Two-sided bounds for a Dirac particle in the exponential well

In the continuum in three dimensions (ħ = c = 1, unit mass), the radial Dirac equations are G′ + κG/r = (1 + E − V)F and F′ − κF/r = (1 − E + V)G, with V = −0.4e^(−0.05r). Bound the lowest level above −1 for κ = −1 (1s1/2), κ = −2 (2p3/2) and κ = 1 (2p1/2). Errors are relative to the binding energy 1 − E.

Bounds are rounded outwards (lower ones down, upper ones up). Errors come from the printed numbers.

Eliminating F shows that Q = ∫[(G′ + κG/r)²/(1 + E − V) + (1 − E + V)G²] dr vanishes on an eigenfunction. Its denominator is positive for E > −1, as V ≤ 0. Completing the square with any guess y(r) for −F/G gives Q ≥ ∫(1 + y²)(L − E)G² dr, where L = V + (1 − y² + y′ − 2κy/r)/(1 + y²). So E ≥ inf L. Since Q falls as E rises, any G with Q < 0 at a trial energy under 1 puts a level below it (Talman's minimax). Averages are taken in G². From a simple start, and with coefficients from convex optimization, each step adds the term that does best and can be rounded and proved in interval arithmetic, with near ties going to the shorter formula. A few of the others, picked by rank, are compared with it, using unrounded and uncertified optima. The tables give L at a few radii, the lower bound's error, and the time to round and prove it. Errors are measured from the middle of a validated node count's interval.

Take κ = −1 (1s1/2).
1. With y = 0.13, L = V + (0.9831 + 0.26/r)/1.0169 ≥ 0.703, tightest at r ≈ 4.0.
2. Adding r e^(−0.05r) removes 97% of the error. That gain would be 99.6% as large with e^(−0.1r) and 48% with r/(2 + r). With y = 0.012 + 0.03195r e^(−0.05r), y′ + 2y/r = 0.024/r + 0.0015975(60 − r)e^(−0.05r) and L ≥ 0.72352, tightest at r ≈ 2.5 and 7.2.
3. Adding r/√(100 + r²) removes 80% of the error. That gain would be 71% as large with r e^(−0.5r) and 19% with r/(25 + r²). With y = 0.001 + 0.0728r e^(−0.05r) − 0.3324r/√(100 + r²), y′ + 2y/r = 0.002/r + 0.00364(60 − r)e^(−0.05r) − 0.6648(150 + r²)/(100 + r²)^(3/2) and L ≥ 0.72397, tightest at r ≈ 1.1 and 4.0.
A node count gives 0.7240834 < E < 0.7240835.
step | L(1) | L(2.7) | L(4.7) | L(7.4) | L(10) | error | time
1 | 0.842 | 0.712 | 0.705 | 0.725 | 0.750 | 7.6% | 10 ms
2 | 0.72937 | 0.72355 | 0.72386 | 0.72353 | 0.72491 | 0.20% | 60 ms
3 | 0.72399 | 0.72403 | 0.72399 | 0.72399 | 0.72451 | 0.041% | 0.2 s
G = r e^(−0.28r) has ⟨V⟩ = −351232/1134905 ≈ −0.309481 and ⟨0.28²/(1.729 − V)⟩ ≈ 0.038478, whose sum is below −0.271, so E ≤ 0.729 (1.8%). G = r e^(−0.527√(r² + 64)) has ⟨V⟩ ≈ −0.31377523 and ⟨(0.527r/√(64 + r²))²/(1.724107 − V)⟩ ≈ 0.03788128, whose sum is below −0.275893, so E ≤ 0.724107 (0.0085%). The Schrödinger equation gives about 0.724401, rest mass included, which these bounds exclude even without the node count.

Take κ = −2 (2p3/2).
1. With y = 0.15, L = V + (0.9775 + 0.6/r)/1.0225 ≥ 0.757, tightest at r ≈ 6.3.
2. Adding e^(−0.1r) removes 98% of the error. That gain would be 98% as large with r/(400 + r²). With y = 0.293 − 0.2851e^(−0.1r), y′ + 4y/r = 1.172/r + 0.02851(r − 40)e^(−0.1r)/r and L ≥ 0.77166, tightest at r ≈ 3.5 and 8.3.
3. Adding r/√(100 + r²) removes 48% of the error. That gain would be 81% as large with r e^(−0.5r). With y = 0.37 − 0.362e^(−0.1r) − 0.06694r/√(100 + r²), y′ + 4y/r = 1.48/r + 0.0362(r − 40)e^(−0.1r)/r − 0.26776(125 + r²)/(100 + r²)^(3/2) and L ≥ 0.77179, tightest at r ≈ 4.8 and 9.4.
A node count gives 0.7719283 < E < 0.7719284.
step | L(2) | L(4.7) | L(7.2) | L(10) | error | time
1 | 0.887 | 0.765 | 0.758 | 0.772 | 6.5% | 10 ms
2 | 0.77299 | 0.77178 | 0.77171 | 0.77184 | 0.12% | 0.1 s
3 | 0.77456 | 0.77179 | 0.77184 | 0.77180 | 0.061% | 0.2 s
G = r² e^(−0.32r) has ⟨V⟩ ≈ −0.274609 and ⟨0.32²/(1.7754 − V)⟩ ≈ 0.049975, whose sum is below −0.2246, so E ≤ 0.7754 (1.5%). G = r² e^(−0.485√(r² + 64)) has ⟨V⟩ ≈ −0.27862614 and ⟨(0.485r/√(64 + r²))²/(1.771975 − V)⟩ ≈ 0.05060065, whose sum is below −0.228025, so E ≤ 0.771975 (0.020%).

Take κ = 1 (2p1/2).
1. With y = −1.39/r + 0.14, y′ − 2y/r = 4.17/r² − 0.28/r and L ≥ 0.755, tightest at r ≈ 6.3.
2. Adding e^(−0.1r) removes 98% of the error. That gain would be 98% as large with r/(400 + r²). With y = −1.38/r + 0.285 − 0.2884e^(−0.1r), y′ − 2y/r = 4.14/r² − 0.57/r + 0.02884(20 + r)e^(−0.1r)/r and L ≥ 0.77006, tightest at r ≈ 8.3.
3. Adding r/√(100 + r²) removes 55% of the error. That gain would be 84% as large with r e^(−0.5r). With y = −1.3823/r + 0.38 − 0.383e^(−0.1r) − 0.08246r/√(100 + r²), y′ − 2y/r = 4.1469/r² − 0.76/r + 0.0383(20 + r)e^(−0.1r)/r + 0.16492(50 + r²)/(100 + r²)^(3/2) and L ≥ 0.77022, tightest at r ≈ 4.4 and 10.
A node count gives 0.7703493 < E < 0.7703494.
step | L(2) | L(4.5) | L(7) | L(10) | error | time
1 | 0.857 | 0.765 | 0.756 | 0.771 | 6.7% | 60 ms
2 | 0.77106 | 0.77020 | 0.77014 | 0.77025 | 0.13% | 0.1 s
3 | 0.77172 | 0.77022 | 0.77032 | 0.77023 | 0.056% | 0.3 s
G = r² e^(−0.33r) has ⟨V⟩ ≈ −0.277644 and ⟨(3/r − 0.33)²/(1.7738 − V)⟩ ≈ 0.051396, whose sum is below −0.2262, so E ≤ 0.7738 (1.5%). G = r² e^(−0.491√(r² + 64)) has ⟨V⟩ ≈ −0.27943434 and ⟨(3/r − 0.491r/√(64 + r²))²/(1.770389 − V)⟩ ≈ 0.04982266, whose sum is below −0.229611, so E ≤ 0.770389 (0.017%).

Without the node counts, the best bounds above put E(−2) − E(−1) between 0.04768 and 0.04801, and E(1) − E(−2) between −0.00176 and −0.00140, which fixes the sign of this spin–orbit splitting.